A Delsarte–Yudin test of 18 mutually unbiased bases in dimension 17 as a ground state of 1/r² on ℂP¹⁶

N = 306 pure states of a system with 17 levels act as classical particles. Unit vectors x and y have the distance r = √(1 − |⟨x,y⟩|²). The energy E sums 1/r² over all 46665 pairs, and E₀ is its minimum. The candidate is all 18 mutually unbiased bases that are known to exist here.

The bounds from lower degrees are rounded down.

A vector is orthogonal to the 16 others of its basis, and has squared overlap 1/17 with the 289 in other bases.

With t = |⟨x,y⟩|², a pair has f(t) = 1/(1 − t). The zonal polynomials of ℂP¹⁶ are P₁ = (17t − 1)/16, P₂ = (171t² − 36t + 1)/136, P₃ = (1330t³ − 570t² + 57t − 1)/816, … Decimals are calculated from unrounded values, and then rounded.
t | partners n | f | P₁ | P₂ | P₃
0 | 16 | 1 | −1/16 | 1/136 | −1/816
1/17 | 289 | 17/16 | 0 | −19/4913 | 200/250563
So E/N = ½ Σ n f = 5169/32. The candidate's structure factors S_k = 1 + Σ n P_k are S₁ = 0, S₂ = 0, S₃ = 350/289, so it's a 2-design. Any configuration's S_k are sums of squares, and for h = Σ c_k P_k,
2E/N = 306c₀ − h(1) + Σ n (f − h) + Σ_(k≥1) c_k S_k.
A bound needs h ≤ f and c₁, c₂, … ≥ 0.

Equality needs h to touch f at each of the candidate's values of t, tangentially except at 0. That takes degree 2, which the design's strength covers. The divided differences of f at 0, 1/17, 1/17 are
order 0: 1, 17/16, 17/16
order 1: 17/16, 289/256
order 2: 289/256
Newton's products expand as
t = 1/17 + (16/17) P₁
t(t − 1/17) = 8/2601 + (784/5491) P₁ + (136/171) P₂
So h = 307/288 + (353/304) P₁ + (4913/5472) P₂. The slack f − h = (289/256)t(t − 1/17)²/(1 − t) is nonnegative on [0, 1).

Hence E₀/N ≥ (306c₀ − h(1))/2 = (306 × 307/288 − 25/8)/2. Both slack sums vanish exactly on the candidate, so it is a ground state, and E₀/N = 161.53125 exactly. Newton's products have no negative coefficient on P₁, P₂, …, so the proof works for every f with nonnegative derivatives: the candidate is universally optimal in Cohn and Kumar's sense.

Lower degrees give 161.501 (degree 1, contacts at 0.056).